Stark shift of fluoro(methyl)germane at 100 kV/cm

Treat fluoro(methyl)germane (SMILES [CH3][GeH2][F]) as a rigid rotor with principal axes a, b and c, ignoring nuclear spin. Its calculated dipole (B3LYP/def2-SVPD) is 2.41 D along the a axis and 0.98 D along the b axis. With no angular momentum about the field, a state is a function of the field's direction n = (x, y, z) in the frame (a, b, c). In GHz, with its rounded rotational constants, a coupling of 0.5034 per D·kV/cm and L = −i n×∇ on the unit sphere,

H = 13.3 L_x² + 6.04 L_y² + 4.52 L_z² − 121x − 49y.

Bound its lowest eigenvalue E, and how well 100 kV/cm orients the dipole. All claims are about this model, not about experiment.

Bounds, including derived ones and any figure marked "at least", are rounded outwards (lower ones down, upper ones up), and the field term's minimum is rounded down. Gaps and percentages come from the printed bounds.

The field term alone gives E ≥ −130.546. To use the kinetic energy, take Barta's bound E ≥ min Hψ/ψ with ψ = exp(k·n). The linear part of this local energy is (10.56k_x − 121)x + (17.82k_y − 49)y, when k_z = 0, and the rest is −13.3(n×k)_x² − 6.04(n×k)_y² − 4.52(n×k)_z². Cancelling the linear part, with k ≈ (11.5, 2.75, 0), proves E ≥ −894, worse than before. The better choice k = (2.7, 0.9, 0) has

Hψ/ψ ≈ −92.488x − 32.962y − 3.661x² + 21.967xy − 32.951y² − 54.805z².

Add 54.81(x² + y² + z² − 1), which is zero, and complete the squares:

51.15(x + 0.2147y − 0.9041)² + 19.5(y − 0.3359)² + 0.0054z² − 98.82.

Done in exact fractions, this gives E ≥ −98.83.

From above, k = (3.2, 1.1, 0) has |⟨n⟩| = coth 2|k| − 1/(2|k|) = 0.852239, with |k| = 3.38378, and energy (0.852239/3.38378)(5.28·3.2² + 8.91·1.1² − 121·3.2 − 49·1.1). Hence E ≤ −94.76.

For a convergent ladder, keep the spherical harmonics up to J, and within the rest replace the field term by its minimum, about −130.546. That lowers H and leaves only shell J + 1 coupled; higher shells lie above 4.52(J + 2)(J + 3) − 130.546. At J = 0 the coupled levels solve E = −121²/[3(−120.0 − E)] − 49²/[3(−112.7 − E)], the rest of shell 1 lies at −111.2, and the bound is the least of all these.

J | lower | Ritz (upper) | gap/|E| | time
0 | −156 | 0 | 164% | 4 ms
1 | −139 | −69 | 74% | 4 ms
2 | −115 | −89 | 27% | 5 ms
3 | −97.2 | −93.9 | 3.5% | 5 ms
4 | −95.02 | −94.80 | 0.23% | 6 ms
5 | −94.9072 | −94.8976 | 0.010% | 8 ms
6 | −94.90334 | −94.90302 | 0.00034% | 9 ms
7 | −94.903233 | −94.903225 | 8.4×10⁻⁶% | 10 ms

So the exponentials miss E by 4.1% from below and 0.15% from above, and the ladder passes them at J = 3 and J = 4. Second-order perturbation theory, −(121²/10.56 + 49²/17.82)/3 = −507, is too low by at least 410. Harmonic libration about the field, with quanta 34.35 and 42.94, gives half their sum less 130.546, or −91.9, too high by at least 3.0. Taken alone, the dipole along a gives [−87.985, −87.984] and the dipole along b gives [−24.379, −24.378]; their sum is too low by at least 17.

E is concave in the field, and its slope against the relative field is −√(121² + 49²)⟨cos⟩, for the angle between dipole and field. At 99 and 101 kV/cm it is at least −93.79187 and −96.01557, against at most −94.90322 midway. So (−93.79187 + 94.90322)/0.01 ≤ √(121² + 49²)⟨cos⟩ ≤ (−94.90322 + 96.01557)/0.01, and for fluoro(methyl)germane ⟨cos⟩ lies in [0.85131, 0.85209]. The last Ritz state has ⟨n⟩ = (0.807, 0.276, 0), uncertified, for a dipole along (0.927, 0.375, 0). The next eigenvalue of this H, 10.56 above E without a field, lies in [−54.24888, −54.24868] by the last row's matrices, which is 40.6543 to 40.6546 above it.

Gaps and ratios use the printed bounds unless stated. Intermediate decimals and uncertified values are each rounded from full precision. The comparisons with E use the table's best bounds, which are tighter than the worked exponentials'.